Stability against breakup of p p d̄ μ⁻

Four point charges move in continuous three-dimensional space, with H = Σ pᵢ²/2mᵢ + Σᵢ<ⱼ qᵢqⱼ/rᵢⱼ and ħ = 1. Particles 1 to 4 are d̄, p, p, μ⁻, with charges −1, +1, +1, −1 and masses 17.75, 8.88, 8.88, 1 in muon masses, so that energies are in muonic hartree. Only Coulomb forces act, and nothing decays. E is the bottom of the spectrum, at zero total momentum, with identical particles symmetric in space. Labels such as 12 name groups of particles. Is there a bound state, and by how much?

All bounds are rounded outwards (lower ones down, upper ones up), with T and the required −V rounded up. Percentages come from the printed numbers and, except the first trial function's, are rounded down.

By the HVZ theorem the continuum starts at the lowest breakup into two fragments. A trial energy proves binding only against lower bounds on those. A fragment with no attraction counts as 0, and a pair with attraction −g/r and ν = 1/mᵢ + 1/mⱼ has −g²/(2ν). Triples are bounded below by a verified local energy (Barta) or by their pairs. Upper bounds come from Gaussians or from their own breakups. Rounded outwards:
12 (d̄ p), 13: g = 1, ν = 1/17.75 + 1/8.88, energy [−2.9595, −2.9594]
24 (p μ⁻), 34: g = 1, ν = 1/8.88 + 1, energy [−0.4494, −0.4493]
123 (d̄ p p): [−3.1146, −3.0929], at least 4.5% below its pair 12
124 (d̄ p μ⁻), 134: [−2.9652, −2.9594], not shown to be below its pair 12
234 (p p μ⁻): [−0.4959, −0.4943], at least 9.9% below its pair 24

The breakups, up to symmetry, are:
fragments | their charges | energy
12 + 34 | 0, 0 | [−3.4089, −3.4087]
123 + 4 | +1, −1 | [−3.1146, −3.0929]
124 + 3 | −1, +1 | [−2.9652, −2.9594]
234 + 1 | +1, −1 | [−0.4959, −0.4943]
14 + 23 | −2, +2 | 0
The lowest is 12 + 34.

A first trial function is exp(−Σ aᵢⱼrᵢⱼ²), with a₁₂ = a₁₃ = 4.2, a₂₄ = a₃₄ = 0.11 and the rest zero. Its kinetic energy is (3/2)Σaν ≈ (3/2)(2 × 4.2 × 0.1690 + 2 × 0.11 × 1.113) ≈ 2.50. Each ⟨1/r⟩ is √(8/(πΩ)), where Ω is the pair's resistance in a network of conductances aᵢⱼ: Ω₁₂ = Ω₁₃ = 0.2351, Ω₁₄ = 4.665, Ω₂₃ = 0.4640, Ω₂₄ = Ω₃₄ = 4.661. The potential energy is −2 × 3.291 + 0.7388 + 2.343 − 2 × 0.7391 ≈ −4.98. The total, about −2.48, is 27% short of −3.4089.

Sums of such Gaussians, symmetrized and with every aᵢⱼ locally optimized as a random search adds terms, under a growing cap on their widths, give in ball arithmetic the upper bounds U. Margins are relative, and rounded down.
Gaussians | U | margin below −3.4089 | seconds
1 | −2.97 | −12.9% | 0.04
3 | −3.38 | −0.848% | 0.1
8 | −3.50 | 2.67% | 0.6
20 | −3.5397 | 3.83% | 2.4
60 | −3.5479 | 4.07% | 6.1
200 | −3.5484 | 4.09% | 22

U first passes −3.4089 with eight Gaussians. The system is bound, by at least 0.139. A separate splitting of H into triples gives E ≥ −3.913, so the binding energy is at most 0.505.

In the last trial state (⟨1/r⟩ is rounded so as to raise the energy, and ⟨r⟩ is uncertified):
pairs | qᵢqⱼ | ⟨1/r⟩ | ⟨r⟩ | ⟨r⟩ of the pair alone
12, 13 | −1 | 4.0142 | 0.469 | 0.253
14 | +1 | 0.80495 | 1.74 | –
23 | +1 | 1.8264 | 0.741 | –
24, 34 | −1 | 0.84985 | 1.71 | 1.67
Its potential energy is thus V ≤ −7.0967, and its kinetic energy is found to be T ≤ 18.351/m₁ + 9.3496/m₂ + 9.3496/m₃ + 0.40889/m₄. For other masses the same state, best dilated, gives E ≤ −V²/(4T). That proves binding if it's below each breakup whose fragments don't have opposite charges, since a 1/r tail binds any that do. For example:
change | T | E ≤ | those breakups ≥ | verdict
m₁ × 0.8 | 3.8070 | −3.307 | −3.182 (12 + 34) | bound
m₁ × 1.25 | 3.3418 | −3.767 | −3.621 (12 + 34) | bound
m₂ × 0.8 | 3.8118 | −3.303 | −3.398 (13 + 24) | undecided
m₂ × 1.25 | 3.3380 | −3.771 | −3.865 (12 + 34) | undecided
m₄ × 0.8 | 3.6508 | −3.448 | −3.327 (12 + 34) | bound
m₄ × 1.25 | 3.4668 | −3.631 | −3.508 (12 + 34) | bound
m₂ and m₃ × 0.8 | 4.0750 | −3.089 | −2.976 (12 + 34) | bound
m₂ and m₃ × 1.25 | 3.1274 | −4.025 | −3.874 (12 + 34) | bound
At the original masses it's enough that −V ≥ 6.9561 > √(4 × 3.5486 × 3.4089). The repulsions add up to at most 2.632 and can only raise thresholds, so they could all be 5.3% stronger.

Suppose that only one level of the trial state's symmetry lay below ρ = −3.4089, which isn't proved. With the state's variance of 0.247 and ρ − U ≥ 0.139, Temple's inequality would give E ≥ −3.548465 − 0.247/0.139 ≥ −5.33, no better than −3.913. A further calculation, which weights the residual by the inverse kinetic energy (Lehmann and Goerisch), would give −3.549342. Without the hypothesis, this shows only that some level lies between that value and ρ.